The magnetization curve of a spin-(1, ½, ½) Heisenberg strip with three sites, two squares and one hexagon per cell

Each cell n ∈ ℤ has spins aₙ, bₙ and cₙ of lengths 1, ½ and ½ (ħ = 1), and

H = H₀ − h Sᶻ_total, with H₀ = Σₙ [aₙ·bₙ + aₙ·cₙ + cₙ·aₙ₊₂ + aₙ·bₙ₊₁ + bₙ·aₙ₊₁].

Bound M, the ground state's Sᶻ per cell, for h ≥ 0.

Bounds on energies, M and h are rounded outwards (lower ones down, upper ones up). Widths come from the printed bounds.

Let e(h) be the ground-state energy per cell. At h = 3.6, the translates of

K = 0.5 a₂·b₂ + 0.5 a₃·b₃ + a₂·c₂ + c₁·a₃ + a₂·b₃ + b₂·a₃ − 1.8 aᶻ₂ − 1.8 aᶻ₃ − 1.8 bᶻ₂ − 1.8 bᶻ₃ − 1.8 cᶻ₁ − 1.8 cᶻ₂

add up to H. The lowest sectors of K begin at −5.230 for total Sᶻ = 1 (30 states), −5.7041 for 2 (17), −5.493 for 3 (6) and −4.7 for 4 (1). So e(3.6) ≥ −5.705.

Below, L ≤ e comes in the same way from clusters of up to ten spins, with optimized weights. These are separate certificates, which are not printed, and L(3.6) = −5.451 improves on the bound from K. A matrix-product state with ⟨H₀⟩ ≤ ε and magnetization m (both rounded safely) gives e ≤ U = ε − hm, rounded up. Reversing all spins shows that M ≥ 0 for h > 0. A ground state at h is a trial state at h′, so (h′ − h)M ≤ U(h) − L(h′), and the best h′ on each side gives the last column. A cluster certificate proves M = 2 for h > 5.187.

h | ε | m | U | L | proved M
0 | −3.2073 | 0 | −3.2073 | −3.438 | within ±0.34
0.4 | −3.1869 | 0.0942 | −3.2245 | −3.457 | 0 to 0.47
0.8 | −3.1108 | 0.22 | −3.2868 | −3.514 | 0 to 0.58
1.2 | −2.9724 | 0.3581 | −3.4021 | −3.61 | 0 to 0.73
1.6 | −2.7686 | 0.5036 | −3.5743 | −3.781 | 0.09 to 0.86
2 | −2.4964 | 0.6547 | −3.8058 | −3.982 | 0.24 to 0.99
2.4 | −2.1546 | 0.81 | −4.0986 | −4.273 | 0.40 to 1.13
2.8 | −1.746 | 0.9672 | −4.4541 | −4.595 | 0.59 to 1.25
3.2 | −1.2771 | 1.1235 | −4.8723 | −5.005 | 0.74 to 1.40
3.6 | −0.7538 | 1.2774 | −5.3524 | −5.451 | 0.94 to 1.51
4 | −0.1759 | 1.4295 | −5.8939 | −5.988 | 1.11 to 1.65
4.4 | 0.4692 | 1.583 | −6.496 | −6.554 | 1.30 to 1.76
4.8 | 1.2129 | 1.7446 | −7.1611 | −7.213 | 1.51 to 1.85
5.2 | 2.5 | 2 | −7.9 | −7.9 | 2

The trial magnetization rises at every step of this grid until it saturates.

At h = 2.4, the rows 1.2 and 3.6 give (−3.61 + 4.0986)/1.2 ≤ M ≤ (−4.0986 + 5.451)/1.2. That interval depends on the cluster (a run of sites in the order a₁, b₁, c₁, a₂, …) as follows.

best of up to three clusters of each length, by the sum of both L | L(1.2) | L(3.6) | M(2.4) | width, as a part of saturation | time
c₁…b₃ | −4.216 | −5.705 | 0 to 1.34 | 67% | 0.09 s
a₁…a₃ | −3.775 | −5.552 | 0.26 to 1.22 | 48% | 0.3 s
a₁…b₃ | −3.73 | −5.51 | 0.30 to 1.18 | 44% | 0.4 s
c₁…b₄ | −3.653 | −5.481 | 0.37 to 1.16 | 40% | 1 s
first table (up to 10 spins) | −3.61 | −5.451 | 0.40 to 1.13 | 37% | 3 s

The rounded table can't prove an exactly flat plateau, but it limits how wide one can be. A state of magnetization M has ⟨H₀⟩ ≥ L + hM for every row of the first table. To be a ground state it must lie at or below every trial energy, which is possible only between the fields listed here for chosen values of M.

M | ⟨H₀⟩ ≥ | lowest h | highest h
0 | −3.438 | 0 | (−2.9724 + 3.438)/0.3581 ≤ 1.31
1 | −1.795 | (−1.795 + 2.4964)/(1 − 0.6547) ≥ 2.03 | (−0.7538 + 1.795)/(1.2774 − 1) ≤ 3.76